Exactly solvable pieces for the spin-1/2 Heisenberg model on the staggered dimer square lattice, J = (1/2, −3/4, 1)

Spins 1/2 sit on the infinite staggered dimer square lattice. Its 2D cell has two sites (A1, A2), and A2(−1,1) is A2 shifted by (−1,1) cells. Each cell's four bonds form three symmetry classes:
class 1, J₁ = 1/2: A1–A2 (making dimers)
class 2, J₂ = −3/4: A1–A2(−1,1) (making dimers)
class 3, J₃ = 1: A1–A2(−1,0), A1–A2(0,1) (making chains)
H = Σ J Sᵢ·Sⱼ counts each bond once, with ħ = 1. Bound the ground-state energy per site, e.

Decimal bounds are rounded outwards (lower ones down, upper ones up). Gaps and percentages come from the printed numbers.

Let cₖ be the mean of ⟨S·S⟩ over class k. The classes have 1/2, 1/2 and 1 bonds per site, so e = (1/4)c₁ − (3/8)c₂ + c₃. An operator inequality on a small piece, averaged over its symmetry copies, constrains c₁, c₂ and c₃ in any state. Minimizing e under such constraints gives a lower bound. A piece's sites are numbered as listed, and a sum of spins shares its letter with its quantum number.

Single bonds allow −3/4 ≤ c₁, c₂, c₃ ≤ 1/4, so e ≥ −33/32, with the optimum c = (−3/4, 1/4, −3/4).

Stars.
(a) On the two-arm star {A1, A2(−1,0), A2(0,1)}, K = S₂+S₃ and T = S₁+K give S₁·K = (1/2)T(T+1) − (1/2)K(K+1) − 3/8, with minimum −1 at (K, T) = (1, 1/2) (next 0 at (0, 1/2), then 1/2 at (1, 3/2)). Its two bonds of class 3 give 2c₃ ≥ −1, which the last optimum's −3/2 violates.
(b) On the three-arm star {A1, A2, A2(−1,0), A2(0,1)}, K = S₂+S₃+S₄ and T = S₁+K give S₁·K = (1/2)T(T+1) − (1/2)K(K+1) − 3/8, with minimum −5/4 at (K, T) = (3/2, 1) (next −3/4 at (1/2, 0), then 1/4 at (1/2, 1)). Its bonds 1–2 (class 1) and 1–3, 1–4 (class 3) give c₁ + 2c₃ ≥ −5/4, which the last optimum's −9/4 violates.
By c₂ ≤ 1/4, (a) and (b), e = (3/8)(−c₂) + (1/4)(2c₃) + (1/4)(c₁ + 2c₃) ≥ −3/32 − 1/4 − 5/16 = −21/32, now at c = (−1/4, 1/4, −1/2).

Complete multipartite pieces gain nothing, as c = (−1/4, 1/4, −1/2) still satisfies the one inequality kept for these pieces: c₁ + c₂ + 2c₃ ≥ −2, from equal weights on the square {A1, A1(1,0), A2, A2(0,1)} (opposite corners first).

Trial states give upper bounds.
Point the spins in a plane, with A1 at 0°, A2 at 105°, and turn them by 255° and 105° per cell along the two axes. Then c₁ = (1/4)cos 105°, c₂ = (1/4)cos 45° and c₃ = (1/4)cos 150°, so e ≤ −0.2989.
Put the whole cell up, reversing with each step along the first or second axis. Then 0 of 1, 0 of 1 and 2 of 2 bonds are antiparallel, so c = (1/4, 1/4, −1/4) and e ≤ −9/32 = −0.28125.
On each antiparallel bond, with i up and j down, now apply exp(−2iθ SˣᵢSʸⱼ), and write s = sin θ, u = cos θ. These gates commute, and a partner of spin S shortens a site's mean spin by u^(2S). Summing 2S over a site's partners gives m = 2. With g = uᵐ⁻¹, a gated bond's ⟨S·S⟩ is multiplied by gᵢgⱼ + s(gᵢ + gⱼ), and any other's by u^(2S) for each partner that its ends don't share:
  c₁ = (1/4)u⁴
  c₂ = (1/4)u⁴
  c₃ = −(1/4)u² − (1/2)su
At s = 0.49, c ≈ (0.1444, 0.1444, −0.4035) and e ≤ −0.4215.
Or isolate the bond {A1, A2(−1,0)}, repeated in every cell. Rotation-averaged ground states make all other bonds vanish. So e ≤ (−3/4)/2 = −3/8 = −0.375.

Each row keeps the pieces above it, except in the last column. Gaps run from the exact fractions above to the −0.4215 of the gated state, relative to its magnitude.
pieces added | inequalities kept for these pieces (the strongest for each left side) | e ≥ | gap | e ≥ from these and single bonds
single bonds | 6 | −1.0313 | 145% | −1.0313
stars | 8 | −0.6563 | 56% | −0.6563
complete multipartite pieces | 1 | −0.6563 | 56% | −1.0313
Of the inequalities kept in all rows together, six aren't printed above, as no bound in the table needs them.

So −0.6563 ≤ e ≤ −0.4215. The gated state leaves slack 0.1056 in c₂ ≤ 1/4, 0.1930 in (a) and 0.5874 in (b). Multiplied by 3/8, 1/4 and 1/4, that is 17%, 21% and 63% of the gap of 0.2348 (101% in all, owing to rounding). With e ≤ −0.4215, single bonds and the lettered inequalities force c₂ ≥ −0.376; −0.500 ≤ c₃ ≤ −0.140.